Weighted cluster bounds for the Hubbard model on the triangular lattice at n = 1

Spin-½ electrons move on an infinite two-dimensional lattice. The bond vectors, in the lattice basis, are (1,0), (0,1), (1,1). Each site has six bonds.

  H = −Σ_bonds t T_ij + Σ_sites U d_i,

with T_ij = Σ_σ (c†_iσ c_jσ + h.c.), n_i = n_i↑ + n_i↓ and d_i = n_i↑ n_i↓. Here t = 1 and U = 2. There is n = 1 electron per site, and e is the ground-state energy per site. How well do clusters of 2 to 8 sites, and stars, bound e from below?

Bounds are rounded outwards (lower ones down, upper ones up), and levels are rounded down unless marked “about”. Unless stated otherwise, gaps and percentages come from the printed numbers.

Single bonds. Sharing each site's terms equally among its bonds writes H as a sum of two-site operators h.
  3 per cell: h = −T_12 + (1/3)(d_1 + d_2). Its covalent and even ionic singlets form [[0, −2], [−2, 1/3]]. With N = 0 to 4 electrons the lowest levels are 0, −1, 1/6 − (1/6)√145 ≥ −1.8403, −2/3 and 2/3.
A bond holds N = 2 on average, and that level lies on the levels' lower convex hull, so e ≥ 3 × [−1.8403] = −5.5209.

Stars. Give each site its own terms, with μ = 1, and half of each of its bonds. Its neighbours then enter through a single orbital 2, with hopping ½√(Σt²).
  Σt² = 6 × 1², so h = −√1.5 T_12 + 2 d_1 − n_1, with lowest levels 0, −0.5 − 0.5√7 ≥ −1.8229, −3, −0.5 − 0.5√7 ≥ −1.8229 and 0 for N = 0 to 4.
So e ≥ −3.0000 + 1 = −2.0000.

Upper bounds come from trial states. Uncorrelated sites, filled at random so as to minimize just the on-site terms, have energy 0. A Hartree–Fock state with no appreciable local spins and about equal densities on all sites gives e ≤ −1.4764. Separate strips holding 5/6 of the bonds, in matrix-product states of bond dimension 50, give e ≤ −1.1679. A gap is the distance from a lower bound to −1.4764, relative to the energy 1.4764 gained over the uncorrelated sites.

Anderson's clusters. Averaging a ground state over the lattice's symmetries keeps its energy and gives equivalent terms equal means. So if a cluster operator h has the same total coefficient, for each type of term, as one cell of H − μ Σ n_i, then e − μ = ⟨h⟩, which is at least the lowest level λ of h over all sectors of particle number and Sᶻ. Each bound has its own best μ, and a cluster's means refer to a mixture of the lowest states of h with the right density. The table gives the lower bound on e when each total is shared equally, and when the shares are optimized. Sites are named by position, so 10 is the site at (1,0).
row | sites | shape | bonds | largest sector | equal weights | optimized | gap | seconds
(a) | 00 01 11 | triangle | 3 | 9 | −2.5814 | −2.5814 | 75% | <0.1
(b) | 00 01 10 11 | two triangles | 5 | 36 | −2.5317 | −2.2519 | 53% | 0.1
(c) | 00 01 02 11 12 | three triangles | 7 | 100 | −2.3817 | −2.2294 | 51% | 0.2
(d) | 00 01 02 11 12 22 | four triangles | 9 | 400 | −2.5010 | −2.2157 | 50% | 0.3
(e) | 00 01 10 11 12 21 | four triangles | 9 | 400 | −2.4010 | −2.2142 | 50% | 0.6
(f) | 00 01 10 11 12 21 22 | six triangles | 12 | 1225 | −2.1034 | −1.9977 | 35% | 1
(g) | 00 01 02 10 11 12 21 22 | seven triangles | 14 | 4900 | −2.1339 | −1.9362 | 31% | 11
With equal weights (d), (e) and (g) each lose to some smaller cluster. Optimized, (f) with 7 sites beats every equal-weight row.

Number the sites as listed, from 1. Row (b) has bonds 12 13 14 24 34. Its optimized weights, at μ = 2.21, round to
  h = −2.34(T_12 + T_13 + T_24 + T_34)/4 − 0.66 T_14 + 1.5(d_1 + d_4)/2 + 0.5(d_2 + d_3)/2 − 1.87(n_1 + n_4)/2 − 0.34(n_2 + n_3)/2.
With 0, 1, 2, … electrons the lowest levels are about 0.00, −2.25, −4.31, −4.448, −4.465, −4.462, −4.09, −3.30, −2.42. The proved minimum gives e ≥ −4.4652 + 2.21 = −2.2552. A separate certificate, not shown, has less rounded coefficients, and its own minimum over all particle numbers gives −2.2519.

Row (d) has bonds 12 14 23 24 25 35 45 46 56. Its optimized weights, at μ = 1.42, round to
  h = −1.21(T_12 + T_14 + T_23 + T_35 + T_46 + T_56)/6 − 1.79(T_24 + T_25 + T_45)/3 + 0.35(d_1 + d_3 + d_6)/3 + 1.65(d_2 + d_4 + d_5)/3 + 0.19(n_1 + n_3 + n_6)/3 − 1.61(n_2 + n_4 + n_5)/3.
The levels are about 0.00, −1.82, −3.48, −3.55, −3.623, −3.634, −3.636, −3.42, −3.16, −2.69, −2.22, −1.53, −0.84. The proved minimum gives e ≥ −3.6357 + 1.42 = −2.2157.

Row (e) has bonds 12 13 14 24 25 34 36 45 46. Its optimized weights, at μ = 2.57, round to
  h = −0.64(T_12 + T_13)/2 − 0.6 T_14 − 0.85(T_24 + T_34)/2 − 0.35(T_25 + T_36)/2 − 0.56(T_45 + T_46)/2 + 0.39 d_1 + 0.59(d_2 + d_3)/2 + 0.81 d_4 + 0.21(d_5 + d_6)/2 − 0.43 n_1 − 0.84(n_2 + n_3)/2 − 0.99 n_4 − 0.31(n_5 + n_6)/2.
The levels are about 0.00, −1.87, −3.53, −4.01, −4.41, −4.62, −4.784, −4.777, −4.735, −4.50, −4.19, −3.76, −3.14. The proved minimum gives e ≥ −4.7842 + 2.57 = −2.2142.

Row (f) has bonds 12 13 14 24 25 34 36 45 46 47 57 67. In its certificate, at μ = 1.33, h is the sum over rows of the coefficient times the average of the operators.
operators | equal share | mean at equal shares (uncertified) | optimized coefficient, rounded
T_ij, total −3:
  T_12, T_13, T_25, T_36, T_57, T_67 | 1/2 | 0.93 | −0.24
  T_14, T_24, T_34, T_45, T_46, T_47 | 1/2 | 0.76 | −2.76
d_i, total 2:
  d_1, d_2, d_3, d_5, d_6, d_7 | 6/7 | 0.24 | 0.48
  d_4 | 1/7 | 0.10 | 1.52
n_i, total −1.33:
  n_1, n_2, n_3, n_5, n_6, n_7 | 6/7 | 1.06 | −0.46
  n_4 | 1/7 | 0.67 | −0.87
The levels are about 0.00, −1.70, −2.93, −3.04, −3.15, −3.24, −3.325, −3.328, −3.328, −3.306, −3.281, −3.21, −3.14, −2.13, −0.66. The proved minimum gives e ≥ −3.3282 + 1.33 = −1.9982. A separate certificate with less rounded coefficients gives −1.9977. Equal weights let ⟨n_1⟩ exceed ⟨n_4⟩ by 0.39, and the optimum brings both to about 1.00.

Reweighting (f) gains 0.1057, or 17% of its gap at equal weights. By the unrounded bounds of separate runs, reweighting only T_ij gives 68% of that gain, only n_i gives 56% and only d_i gives 40%. Reweighting all but T_ij gives 56%, all but n_i gives 68% and all but d_i gives 82%.

The gap 0.5213 of (f) splits among the terms of H by the difference of their uncertified means:
term | coefficient per site | mean in the bound | in the best trial state | part of the gap
T_ij | −3 | 0.8046 | 0.6588 | 0.437
d_i | 2 | 0.2081 | 0.2500 | 0.084

Result: −1.9362 ≤ e ≤ −1.4764, a gap of 31%. The lower bound comes from row (g), by a separate certificate that is not shown.